A one-dimensional complex ABC with contact forces

The real line holds one particle A of mass 1 and charge −1, one particle B of mass 3 and charge −1 and one particle C of mass 1 and charge 4. H = Σpᵢ²/2mᵢ + Σgᵢⱼδ(xᵢ − xⱼ) over three pairs (ħ = 1), with the charges' products g(AB) = 1, g(AC) = −4 and g(BC) = −4. Is ABC stable, and where is the bottom E of its spectrum?

Decimal bounds, including those on the margin of stability, are rounded outwards (lower ones down, upper ones up). Percentages come from the printed bounds.

A pair of reduced mass μ has the cusp exp(−κ|x|), with κ = −μg: κ(AB) = −1 × 3/4 = −3/4, κ(AC) = 4 × 1/2 = 2 and κ(BC) = 4 × 3/4 = 3. So AC is bound at −½ × 2 × 4 = −4 and BC is bound at −½ × 3 × 4 = −6.

Hall–Post: the internal kinetic energy is the sum of the pairs' relative ones with weights (mᵢ + mⱼ)/5, and each weight divides that pair's energy. Dropping the AB repulsion leaves E ≥ −4/(2/5) − 6/(4/5) = −35/2 = −17.5000.

Barta: E is at least the least Hψ/ψ of any positive ψ. The product ψ of the three cusps cancels every δ, and decays in each gap at the rate a = Σκ of the pairs spanning it. With vᵢ = −∂ᵢ ln ψ/mᵢ, the three orderings up to reflection have
ordering | a | v | Hψ/ψ = −Σ½mv² | probability
ABC | 5/4, 5 | −5/4, −5/4, 5 | −25/32 − 75/32 − 25/2 = −125/8 | 9/34
ACB | 5/4, 9/4 | −5/4, −1, 3/4 | −25/32 − 1/2 − 27/32 = −17/8 | 10/17
BAC | 9/4, 5 | −3/4, −11/4, 5 | −27/32 − 121/32 − 25/2 = −137/8 | 5/34
The least value, in BAC, proves E ≥ −137/8 = −17.1250. The probabilities go as 1/Πa, and averaging gives E ≤ −1075/136 ≤ −7.9044.

The v need not be a gradient. Squaring ∂ᵢ + mᵢvᵢ proves E ≥ −max Σ½mv² whenever the separation speeds of two neighbours, before and after their exchange, add up to at least −2g: −2 for AB, 8 for AC and 8 for BC. The optimum rounds to this, with v reversed and negated in mirror images.
ordering | v | Σ½mv²
ABC | −0.99, −1.01, 4.01 | 10.06025
ACB | −3.29, −1.41, 1.57 | 10.10345
BAC | −0.43, −2.41, 3.71 | 10.06345
In ABC, for instance, AB has −0.02 − 1.98 = −2 with BAC and BC has 5.02 + 2.98 = 8 with ACB. Hence E ≥ −10.10345.

For an upper bound, let the rate in a gap depend freely on the two groups that it separates: a = 2 for A–BC, 3.2 for B–AC and 4.5 for C–AB.
ordering | probability | v | Σ½mv² | contacts Σga
ABC | 0.3299 | −2, −5/6, 4.5 | 13.17 | 2 − 18 = −16
ACB | 0.4639 | −2, −1.2, 16/15 | 4.427 | −8 − 12.8 = −20.8
BAC | 0.2062 | −16/15, −1.3, 4.5 | 12.68 | 3.2 − 18 = −14.8
The unrounded entries give E ≤ −8.9683, and sums of 3, 8 and 24 such functions give −9.1365, −9.2612 and −9.2804 (0.73 s).

Against E ≤ −9.2804, relative gaps are 89% for Hall–Post, 85% for Barta and 8.6% for the unrounded v, whose bound is −10.0753 (9 ms). Dropping the AB repulsion lowers that to −11.131. Uncertified, the optimum's multipliers (and the trial state) give probability 0.327 (0.419) to ACB, 0.383 (0.357) to ABC and 0.290 (0.224) to BAC, while ⟨δ⟩ is 0.75 (1.22) for AB, 2.15 (1.95) for AC and 3.07 (2.99) for BC.

Thresholds are −6 for A + BC, −4 for B + AC and 0 for C + AB. So ABC is stable, by at least 3.2804 and at most 4.0753, against A + BC.